Temple and Lehmann bounds for a linear potential with an exponential centre in the s wave

In the continuum in three dimensions, H = −∇² + V(r) (ħ = 1, mass ½), with V(r) = r − 2e^(−3r). Bound the lowest level E with ℓ = 0, using N-term polynomials in r times r e^(−0.9r) or in r² times r e^(−0.3r²) as reduced radial functions. Errors are relative to the kinetic energy.

Bounds are rounded outwards (lower ones down, upper ones up), and Temple's parameter ρ is rounded down. Errors and the gap come from the printed numbers.

Temple's bound, E ≥ ⟨H⟩ − σ²/(ρ − ⟨H⟩) with σ² = ⟨H²⟩ − ⟨H⟩², follows from (H − E)(H − ρ) ≥ 0. It needs a ρ above ⟨H⟩ and no higher than the rest of this sector's spectrum. Interval arithmetic shows V ≥ 5.649 − 0.01012564/sinh²(0.29r) − 5.227656 sech²(0.29r). That Pöschl–Teller potential, a constant plus α²s(s − 1)/sinh²(αr) − α²b(b + 1) sech²(αr) with α = 0.29, s = 0.86 and b = 7.4, adds −α²(b − s − 2n)² to that constant for n nodes. It therefore has its second level at 5.649 − (0.29·4.54)² ≈ 3.916, so take ρ = 3.91. For reference, node counting gives 2.2498434 < E < 2.2498435, with a kinetic energy near 0.847. The tables give the N-term Ritz upper bound, that state's variance and Temple bound, and Lehmann's lower bound. Brackets give errors from the middle of the node count's interval.

For u = r e^(−0.9r), Hu/u = 1.8/r − 0.81 + r − 2e^(−3r). ⟨1/r⟩ = 0.9, ⟨r⟩ = 5/3 ≈ 1.66667 and ⟨e^(−3r)⟩ = 27/512 ≈ 0.0527344, so ⟨H⟩ ≈ 2.37120. The square is 3.24/r² − 2.916/r + 4.2561 − 1.62r + r² − 7.2e^(−3r)/r + 3.24e^(−3r) − 4r e^(−3r) + 4e^(−6r), so ⟨H²⟩ ≈ 5.248800 − 2.624400 + 4.256100 − 2.700000 + 3.703704 − 0.911250 + 0.170859 − 0.131836 + 0.049158 ≈ 7.06114 and σ² ≈ 1.4386. Temple subtracts 1.4386/1.5388 ≈ 0.9349.
With u normalized and ru added, the matrices of 1, H and H² are S ≈ [[1, 1.66667], [1.66667, 3.7037]], H ≈ [[2.3712, 4.08779], [4.08779, 11.2331]] and G ≈ [[7.06114, 9.41812], [9.41812, 39.9884]]. From the unrounded entries, Ritz's equation is λ² − 6.90055λ + 10.7201 ≈ 0. Lehmann's bound, the best Temple bound in the span, is the root below ρ of det(G − ρH − λ(H − ρS)), here λ² − 20.7124λ + 38.1926 ≈ 0.
N | Ritz | its σ² | its Temple bound | Lehmann
1 | 2.372 (14%) | 1.439 | 1.436 (96%) | 1.436 (96%)
2 | 2.363 (13%) | 1.90 | 1.13 (132%) | 2.046 (24%)
3 | 2.288 (4.5%) | 0.381 | 2.053 (23%) | 2.230 (2.3%)
4 | 2.2538 (0.47%) | 0.0271 | 2.237 (1.5%) | 2.2451 (0.56%)
6 | 2.2511 (0.15%) | 0.0277 | 2.234 (1.9%) | 2.2475 (0.28%)
8 | 2.249904 (0.0071%) | 0.00405 | 2.2474 (0.29%) | 2.24924 (0.071%)
At N = 8 (0.1 s), the Ritz state's innermost 1% of probability carries 82% of σ², and its outermost 1% carries 6%. The node count's ρ = 4.02 would take Lehmann's bound to 2.24941 (0.051%).

For u = r e^(−0.3r²), Hu/u = 1.8 + r − 0.36r² − 2e^(−3r). ⟨r⟩ = 2√15/(3√π) ≈ 1.45673, ⟨r²⟩ = 5/2 = 2.5 and ⟨e^(−3r)⟩ ≈ 0.0448849, so ⟨H⟩ ≈ 2.26696. The square is 3.24 + 3.6r − 0.296r² − 0.72r³ + 0.1296r⁴ − 7.2e^(−3r) − 4r e^(−3r) + 1.44r²e^(−3r) + 4e^(−6r), so ⟨H²⟩ ≈ 3.24000 + 5.24423 − 0.74000 − 3.49615 + 1.35000 − 0.32317 − 0.13106 + 0.04363 + 0.03257 ≈ 5.22005 and σ² ≈ 0.08094. Temple subtracts 0.08094/1.643 ≈ 0.04926.
Adding r²u gives S ≈ [[1, 2.5], [2.5, 10.4167]], H ≈ [[2.26696, 5.54517], [5.54517, 31.0687]] and G ≈ [[5.22005, 12.3161], [12.3161, 103.873]]. From the unrounded entries, Ritz's equation is λ² − 6.46968λ + 9.52383 ≈ 0. Lehmann's is λ² − 7.48006λ + 11.6705 ≈ 0.
N | Ritz | its σ² | its Temple bound | Lehmann
1 | 2.267 (2.0%) | 0.0809 | 2.217 (3.9%) | 2.217 (3.9%)
2 | 2.2652 (1.8%) | 0.0793 | 2.216 (4.0%) | 2.217 (3.9%)
3 | 2.2524 (0.30%) | 0.0293 | 2.234 (1.9%) | 2.237 (1.5%)
4 | 2.2518 (0.23%) | 0.0248 | 2.236 (1.6%) | 2.237 (1.5%)
6 | 2.25050 (0.078%) | 0.01314 | 2.2425 (0.87%) | 2.2430 (0.81%)
8 | 2.25015 (0.036%) | 0.00819 | 2.2452 (0.55%) | 2.2454 (0.52%)
At N = 8 (2.1 s), the Ritz state's innermost 1% of probability carries 50% of σ², and its outermost 1% carries 5%.

With ρ = 3.91, the tables give at best 2.24924 ≤ E ≤ 2.249904, a gap of 0.078%.